Sums of squares for the gap of a qutrit chain with a matrix-product ground state

On an infinite chain with the states |0⟩, |1⟩, |2⟩, Ω has amplitudes ⋯A(s₁)A(s₂)⋯, where
A(0) = [[0,2,0], [2,0,2], [0,−2,0]]
A(1) = [[1,0,1], [0,−1,0], [−1,0,−1]]
A(2) = [[2,0,0], [0,0,0], [−1,0,0]]
In H = Σhᵢ, each h projects 3 adjacent sites on the kernel of their density matrix in Ω. Bound the bulk gap Δ.

All bounds are rounded outwards (lower ones down, upper ones up). The percentage width comes from the printed bounds, as does the percentage after “at least”, which is rounded down.

The entries of A(s₁)A(s₂)A(s₃) give the 3-site states that occur in Ω:
(1,1): 4|002⟩ − 4|010⟩ + |121⟩ + 2|122⟩ + 8|200⟩ + 2|212⟩ + 4|221⟩ + 8|222⟩
(1,2): 2|011⟩ + 2|120⟩ − 4|201⟩ + 8|220⟩
(1,3): −4|010⟩ + |121⟩ + 8|200⟩ + 4|221⟩
(2,1): 2|021⟩ + 4|022⟩ − 2|102⟩ + 2|110⟩
(2,2): 4|020⟩ − |111⟩
(2,3): 2|021⟩ + 2|110⟩
(3,1): −4|002⟩ + 4|010⟩ − |121⟩ − 2|122⟩ − 4|200⟩ − |212⟩ − 2|221⟩ − 4|222⟩
(3,2): −2|011⟩ − 2|120⟩ + 2|201⟩ − 4|220⟩
(3,3): 4|010⟩ − |121⟩ − 4|200⟩ − 2|221⟩
They span 9 of 27 dimensions. Products of length 2 span all 3×3 matrices and 3 sites have exactly 9 zero-energy states. So on any longer stretch those differ only by their end indices, and Ω is the infinite chain's only one. The range of h, split into the parts P that it does not mix, is the orthogonal complement, spanned by these orthogonal vectors (squared norms in brackets):
P₁: φ₁ = |000⟩ (1); φ₂ = |001⟩ (1); φ₃ = |012⟩ (1); φ₄ = |100⟩ (1); φ₅ = |101⟩ (1); φ₆ = |112⟩ (1); φ₇ = |202⟩ (1); φ₈ = |210⟩ (1); φ₉ = |211⟩ (1)
P₂: φ₁₀ = |002⟩ − 2|122⟩ (5)
P₃: φ₁₁ = |010⟩ + 4|121⟩ (17)
P₄: φ₁₂ = |011⟩ − |120⟩ (2)
P₅: φ₁₃ = |020⟩ + 4|111⟩ (17)
P₆: φ₁₄ = |021⟩ − |110⟩ (2)
P₇: φ₁₅ = |022⟩ + 2|102⟩ (5)
P₈: φ₁₆ = |200⟩ − 2|221⟩ (5)
P₉: φ₁₇ = 2|201⟩ + |220⟩ (5)
P₁₀: φ₁₈ = 4|212⟩ − |222⟩ (17)

The transfer map E(X) = ΣA(s)XA(s)ᵀ is [[5,1,4,1,1], [−3,−1,−4,−1,−1], [4,4,1,4,4], [−3,−1,−4,−1,−1], [2,1,4,1,1]] on X₁₁,X₁₃,X₂₂,X₃₁,X₃₃ and [[−1,4,4,−1], [4,−1,−1,4], [−4,1,1,−4], [1,−4,−4,1]] on X₁₂,X₂₁,X₂₃,X₃₂. From x⁶(x − 5)(x² + 3) = 0 its top eigenvalue is λ = 5, with left eigenvector L = [[2,0,1], [0,1,0], [1,0,1]] and right R = [[5,0,−3], [0,1,0], [−3,0,2]]. The next in modulus is 1.732e^(±0.50πi), so the correlation length is 0.943.

Upper bound. Superpose, with phases zˣ = e^(ikx), the states in which site x has B in place of A, where B(0) = 0, B(1) = e₂₂, B(2) = −4e₁₁ + 4e₃₁ + 2e₃₃ in matrix units eᵢⱼ. A term of H feels only the copies with B under it, and each φ with N ≠ 0 contributes:
φ | N = ⟨φ|BAA + zABA + z²AAB⟩ | tr(N†LNR)/‖φ‖²
φ₁₀ | (4z+8z²)e₁₁ + 8z²e₁₃ + (−4z−8z²)e₃₁ − 8z²e₃₃ | 144/5 + (128/5) cos k
φ₁₁ | −4ze₁₁ − 4ze₁₃ + 4ze₃₁ + 4ze₃₃ | 16/17
φ₁₂ | (2z−2z²)e₁₂ + (−2z+2z²)e₃₂ | 4 − 4 cos k
φ₁₃ | (4−4z+4z²)e₂₂ | 48/17 − (64/17) cos k + (32/17) cos 2k
φ₁₄ | (2−2z)e₂₁ + (2−2z)e₂₃ | 4 − 4 cos k
φ₁₅ | (4−4z−8z²)e₂₁ − 8z²e₂₃ | 224/5 − (32/5) cos k − (128/5) cos 2k
φ₁₆ | 16ze₁₁ + 16ze₁₃ + (−4−8z)e₃₁ + (−4−8z)e₃₃ | 336/5 − (64/5) cos k
φ₁₇ | (−16z+8z²)e₁₂ + (4+8z−4z²)e₃₂ | 416/5 − (384/5) cos k + (32/5) cos 2k
φ₁₈ | (16z+16z²)e₁₁ + 16z²e₁₃ + (−4−8z−8z²)e₃₁ − 8z²e₃₃ | 2000/17 + (960/17) cos k − (128/17) cos 2k
The sum 6008/17 − (2184/85) cos k − (2112/85) cos 2k, over λ³tr(LR) = 875, is the energy per site: 0.3461 at k = 0. Less their component −47/35 along Ω, copies 0,1,2,3 sites apart overlap by 906/1225, 318/1225, −18/1225, −258/6125, and the Fourier sum of all overlaps is the squared norm per site, 9924/8575. So Δ ≤ 0.300. The single mode Σₓe^(ikx)(Oₓ − ⟨O⟩)Ω with O = |2⟩⟨2| and k = π/3 gives 0.355. Optimizing B on 1, 2, 3, 4 sites (18, 54, 162, 486 parameters, 1 s) gives Δ ≤ 0.2982, 0.2937, 0.29251, 0.29240 at k = 0.

A short certificate, checked exactly, is M = 0.5{h₁,h₂} + 0.5{h₂,h₃} + {h₁,h₃} + ΣᵢΣ_P aᵢ(P) Pᵢ ≥ 0, where h = ΣP:
P | a₁, a₂, a₃ | 1 − Σa
P₁ | 0.3, 0.3, 0.27 | 0.13
P₂ | 0, −0.2, 1.07 | 0.13
P₃ | 1.2, −1.6, 1.27 | 0.13
P₄ | 0.65, −0.5, 0.72 | 0.13
P₅ | 0.4, 0.2, 0.27 | 0.13
P₆ | 0.7, −0.5, 0.67 | 0.13
P₇ | 0, 0.25, 0.62 | 0.13
P₈ | 1.05, −0.15, −0.03 | 0.13
P₉ | 0.6, 0.25, 0.02 | 0.13
P₁₀ | −0.1, 1.1, −0.13 | 0.13
The anticommutators have total weight 1 at each distance up to 2, as in H², and farther terms commute and have products ≥ 0. So the translates of M add up to at most H² − 0.13H, and Δ ≥ 0.13.

Lower bounds. Let εₘ be the least nonzero level of m consecutive terms with open ends. Terms more than 2 apart commute, so their products are ≥ 0, and ‖h‖ ≤ 1. Squaring the block and adding its translates, as Knabe did, then gives Δ ≥ (mεₘ − 2²)/(m − 2), which no length below makes positive. More flexibly, a semidefinite program makes Σᵢⱼhᵢhⱼ/(m − |i − j|) − γΣhᵢ/m + Y⊗1 − 1⊗Y ≥ 0 on the block, where Y acts on the excited states of m − 1 terms, within each class of strings that they connect. Over all translates Y cancels and only distant products are missing, so H² ≥ γH and Δ ≥ γ.
m | largest matrix | εₘ ≥ | unknowns in Y | γ | seconds
3 | 8 | 0.2483 | 117 | 0.245 | 0.2
4 | 16 | 0.2639 | 612 | 0.2852 | 0.5
5 | 32 | 0.2682 | 3033 | 0.29168 | 6
6 | 64 | 0.2731 | – | not run | 0.5
7 | 128 | 0.2754 | – | not run | 1

What mattered at m = 4. Each version of that inequality is limited by a worst block state (uncertified), whose products at distance 0, 1, … add up to about the best γ, in units of its energy.
version | % of its energy in the leading parts of h | products by distance | γ
Y = 0 | P₁₀: 28, P₂: 20, P₈: 20, P₇: 14, the rest: 18 | 1.000, −0.448, −0.646, 0.0001 | none
no products beyond distance 2 | P₁₀: 46, P₂: 20, P₈: 20, P₇: 5, the rest: 9 | 1.000, −0.695, −0.043 | 0.262
full | P₁₀: 57, P₂: 18, P₈: 18, P₇: 3, the rest: 4 | 1.000, −0.883, 0.162, 0.006 | 0.2852
The best trial state puts ≈0, 18, <1, <1, <1, <1, 2, 18, 2, 60% of its energy in P₁, P₂, P₃, P₄, P₅, P₆, P₇, P₈, P₉, P₁₀.

So 0.29168 ≤ Δ ≤ 0.29240, a width of 0.25% of the upper bound. The level ε₇ ≤ 0.2755, with 11, 24, 12, 6, 12, 24, 11% of its energy on successive terms, lies at least 5.5% below Δ: the ends put it inside the bulk gap. A ring of 9 sites has gap 0.292 (uncertified).